Model of an ion on sidebands of two modes with a Kerr term: bounds on ⟨a†²a²⟩

A doublet (σz = ±1, σ₊ = σ₋† = |↑⟩⟨↓|) couples to untruncated oscillators a and b. In units of a's quantum,
H = a†a + b†b + σz + 0.25a†²a² + 0.2(a²σ₊ + a†²σ₋) + 0.2(b†σ₊ + bσ₋).
Enclose ⟨a†²a²⟩ in the lowest of the states that H connects to |0,0,↓⟩ (no quanta in a, none in b).

Bounds are rounded outwards (lower ones down, upper ones up), and pivots are rounded down. Widths come from the printed numbers.

a²σ₊ annihilates |0,0,↓⟩, and b†σ₊ and a†²σ₋ alternately generate |0,0,↓⟩, |0,1,↑⟩, |2,1,↓⟩, |2,2,↑⟩, |4,2,↓⟩, …. In this chain d(n) = ⟨n|H|n⟩ and β(n) = ⟨n−1|H|n⟩², counting sites from 0.
|2j,j,↓⟩: d(2j) = 2j + j − 1 + 0.25(2j)(2j−1) = j² + 2.5j − 1, β(2j) = 0.04(2j)(2j−1).
|2j,j+1,↑⟩: d(2j+1) = 2j + (j+1) + 1 + 0.25(2j)(2j−1) = j² + 2.5j + 2, β(2j+1) = 0.04(j+1).
Thus d = −1, 2, 2.5, 5.5, 8, 11, 15.5, 18.5, … and β = 0, 0.04, 0.08, 0.08, 0.48, 0.12, 1.2, 0.16, ….

The lowest state is a trial state for H + εa†²a², whose lowest level therefore obeys E(ε) ≤ E(0) + ε⟨a†²a²⟩. So E(0) is needed from above, and E(±ε) from below. The state ψ = (100, −7, 1) has Σψ² = 10050 and Σdψ² = −10000 + 98 + 2.5 = −9899.5, and the links subtract 2(700√0.04 + 7√0.08) ≥ 283.9, so ⟨H⟩ ≤ (−9899.5 − 283.9)/10050 ≤ −1.0132. Its own value of a†²a², (2)/10050 ≈ 1.99e-4, is no bound.

For ε = 0.05, d(2j) = 1.2j² + 2.4j − 1 and d(2j+1) = 1.2j² + 2.4j + 2. For any weight q > 0, a link can lower the energy by at most qψ(n)² + (β/q)ψ(n−1)², by a completed square. So H ≥ diag R, with R(n) = d(n) − q(n) − β(n+1)/q(n+1) and q(0) = 0. The weights q(2j) = 1.6(2j) and q(2j+1) = 1.6(j+1) give
R(2j) = 1.2j² + 2.4j − 1 − 1.6(2j) − 0.025 = 1.2j² − 0.8j − 1.025,
R(2j+1) = 1.2j² + 2.4j + 2 − 1.6(j+1) − 0.025(2j+1) = 1.2j² + 0.75j + 0.375.
Beyond site 3, R(n) ≥ R(4) = 2.175 ≥ x = −1.0135, so there the pivots of H − x, eliminated inwards by p(n) = d(n) − x − β(n+1)/p(n+1), are at least q(n). From q(4) = 6.4, rounding down:
p(3): 6.6135 − 0.48/6.4 → 6.5385
p(2): 3.6135 − 0.08/6.5385 → 3.6012
p(1): 3.0135 − 0.08/3.6012 → 2.9912
p(0): 0.0135 − 0.04/2.9912 → 0.0001
All are positive, so E(0.05) ≥ −1.0135.

For ε = −0.05, d(2j) = 0.8j² + 2.6j − 1 and d(2j+1) = 0.8j² + 2.6j + 2. The same q gives R(2j) = 0.8j² − 0.6j − 1.025 and R(2j+1) = 0.8j² + 0.95j + 0.375. Beyond site 3, R(n) ≥ R(4) = 0.975 ≥ x = −1.0135, and from q(4) = 6.4:
p(3): 6.4135 − 0.48/6.4 → 6.3385
p(2): 3.4135 − 0.08/6.3385 → 3.4008
p(1): 3.0135 − 0.08/3.4008 → 2.9899
p(0): 0.0135 − 0.04/2.9899 → 0.0001
So E(−0.05) ≥ −1.0135.

Hence ⟨a†²a²⟩ ≥ (−1.0135 + 1.0132)/0.05 = −0.006 (which is trivial) and ⟨a†²a²⟩ ≤ (−1.0132 + 1.0135)/0.05 = 0.006. With more digits in the energies, and ⟨a†²a²⟩ ≈ 5.82e-5 as the scale:
last site kept | ε | lower | upper | width/⟨a†²a²⟩
1 | ±0.1 | −0.0012 | 0.0012 | 41
1 | ±0.01 | −0.012 | 0.012 | 412
1 | ±0.001 | −0.12 | 0.12 | 4124
3 | ±0.1 | 0.0000550 | 0.0000619 | 0.12
3 | ±0.01 | 0.0000574 | 0.0000590 | 0.027
3 | ±0.001 | 0.0000540 | 0.0000625 | 0.15
5 | ±0.1 | 0.0000550 | 0.0000619 | 0.12
5 | ±0.01 | 0.00005789 | 0.00005859 | 0.012
5 | ±0.001 | 0.00005810 | 0.00005840 | 0.0052

The curvature −E″(0) ≈ 6.7e-5 adds about 6.7e-5|ε| to the width at small ε, while errors in the energies are divided by |ε|. From the row with last site 5 and ε = ±0.001, 0.00005810 ≤ ⟨a†²a²⟩ ≤ 0.00005840.